A particle in a polyomino of 18 squares

· A B C · · ·
· · D E · · F
· · G H I J K
L M N O P · ·
Q R · · · · ·

A to R are unit squares. Bound the lowest eigenvalue λ of the continuum −∇² in the lettered region, with ψ = 0 on its walls. Then bound the probabilities of some well-occupied squares.

Bounds, including those on probabilities, are rounded outwards (lower ones down, upper ones up). Gaps and the probabilities' ranges come from the printed bounds.

Enlarging the region lowers λ, so the enclosing 7×5 box gives λ ≥ π²(1/49 + 1/25) ≥ 0.5962. Rounding it into a disc of the same area 18 also lowers it (Faber–Krahn), so λ ≥ 2.4048²π/18 ≥ 1.009. Along a wall-to-wall chord of length ℓ, the kinetic energy is at least π²/ℓ² per unit probability. Summed over the axis-parallel chords through a point, 1/ℓ² is 1/25 + 1/16 = 41/400 in G, H, N and O; 1/16 + 1/9 = 25/144 in B and C; 1/25 + 1/4 = 29/100 in I, K, L, M and P; 1/16 + 1/4 = 5/16 in D and E; 1/4 + 1/4 = 1/2 in Q and R; 1/25 + 1 = 26/25 in J; and no less in A and F. So λ ≥ 41π²/400 ≥ 1.011.

The inscribed 2×4 rectangle BCDEGHNO gives λ ≤ 5π²/16 ≤ 3.085. A better trial state mixes the normalized ground states of three rectangles, each extended by zero: u₁ on BCDEGHNO (2×4, level 3.085), u₂ on GHINOP (3×2, level 3.565) and u₃ on GHIJK (5×1, level 10.27). Where they overlap, (∫uᵢuⱼ, ∫∇uᵢ·∇uⱼ) is (0.486, 0.834) for u₁u₂; (0.264, 0.268) for u₁u₃; (0.439, 1.26) for u₂u₃. These are rounded to the safe side, and ψ = 10u₁ + 6u₂ + u₃ has ∫ψ² ≥ 205.868 and ∫|∇ψ|² ≤ 567.67, so λ ≤ 2.758.

Hersch's method gives each shared edge its own number p, and adds p∫ψ² over that edge to the energy on one side and −p∫ψ² on the other, which changes nothing in total. Each square then separates into intervals with these Robin coefficients at their ends (∞ at walls), and λ is at least the lowest square's level. The table gives each interval's two coefficients and its ground state, with rounded constants and coordinates measured within the square, and adds up the exact levels, each rounded down.

square | x ends: ground state | y ends: ground state | level ≥
A | (∞, −2.7): sinh(2.67x) | (∞, ∞): sin(πy) | −7.153 + 9.869 = 2.716
B | (2.7, 0.1): sin(1.23x + 0.43) | (−0.7, ∞): sin(0.921(1−y)) | 1.502 + 0.847 = 2.349
C | (−0.1, ∞): sin(1.50(1−x)) | (−1, ∞): (1−y) | 2.263
D | (∞, −0.2): sin(1.43x) | (−0.2, 0.7): cos(0.555y + 0.35) | 2.050 + 0.307 = 2.357
E | (0.2, ∞): sin(1.69(1−x)) | (−0.8, 1): sinh(0.751(1−y) + 0.97) | 2.851 − 0.564 = 2.287
F | (∞, ∞): sin(πx) | (−2.7, ∞): sinh(2.67(1−y)) | 9.869 − 7.153 = 2.716
G | (∞, −0.3): sin(1.35x) | (0.3, 0.2): cos(0.691y − 0.41) | 1.829 + 0.477 = 2.306
H | (0.3, 1.2): cos(1.10x − 0.27) | (0.4, 0.8): cos(1.03y − 0.37) | 1.203 + 1.061 = 2.264
I | (−1.2, 2.7): sinh(1.09(1−x) + 0.43) | (0.6, ∞): sin(1.88(1−y)) | −1.189 + 3.533 = 2.344
J | (−2.7, 1.9): cosh(2.70(1−x) + 0.87) | (∞, ∞): sin(πy) | −7.313 + 9.869 = 2.556
K | (−1.9, ∞): sinh(1.80(1−x)) | (∞, 2.7): sin(2.41y) | −3.236 + 5.819 = 2.583
L | (∞, −0.8): sin(0.759x) | (−0.3, ∞): sin(1.35(1−y)) | 0.576 + 1.829 = 2.405
M | (0.8, −1.5): cosh(1.54x + 0.57) | (1.6, ∞): sin(2.20(1−y)) | −2.385 + 4.838 = 2.453
N | (1.5, −0.3): sin(0.728x + 0.45) | (∞, −0.3): sin(1.35y) | 0.530 + 1.829 = 2.359
O | (0.3, 0.5): cos(0.861x − 0.34) | (∞, −0.4): sin(1.26y) | 0.741 + 1.598 = 2.339
P | (−0.5, ∞): sin(1.17(1−x)) | (∞, −0.6): sin(1.05y) | 1.358 + 1.108 = 2.466
Q | (∞, −1.2): sinh(0.790x) | (∞, 0.3): sin(1.74y) | −0.625 + 3.032 = 2.407
R | (1.2, ∞): sin(2.09(1−x)) | (∞, −1.6): sinh(1.43y) | 4.375 − 2.031 = 2.344

Hence λ ≥ 2.263, set by C. Subdividing tightens this. Each row below uses the optimal p on its grid for the lower bound, and Rayleigh–Ritz with piecewise biquadratic functions for the upper one. Graded parts grow as 1:3:5:… from both ends.

parts per side | numbers p | functions | lower | upper | gap/upper | time
1 | 22 | 45 | 2.317 | 2.510 | 7.7% | 9 ms
2 equal | 116 | 233 | 2.391 | 2.486 | 3.8% | 30 ms
4 equal | 520 | 1041 | 2.434 | 2.478 | 1.8% | 60 ms
8 equal | 2192 | 4385 | 2.456 | 2.475 | 0.77% | 0.2 s
8 graded | 2192 | 4385 | 2.4636 | 2.4735 | 0.40% | 0.2 s
16 graded | 8992 | 17985 | 2.4703 | 2.4732 | 0.12% | 1.3 s

The certificate's 2.263 closes 86% of the gap between the chords' 1.011 and the upper bound 2.4732.

Add a potential ±v where the ground state has probability P. As a trial state it gives λ(±v) ≤ λ ± vP, so with λ ≤ 2.4732, Hersch's lower bounds on λ(+v) and λ(−v) confine P.

place | v | λ(+v) ≥ | λ(−v) ≥ | proved range of P | best trial state
H | 0.5 | 2.6179 | 2.3067 | 28.9% to 33.3% | 31.1%
G | 0.5 | 2.5466 | 2.3824 | 14.6% to 18.2% | 16.4%
O | 0.5 | 2.5288 | 2.3995 | 11.1% to 14.8% | 12.9%
E | 0.5 | 2.5210 | 2.4074 | 9.5% to 13.2% | 11.3%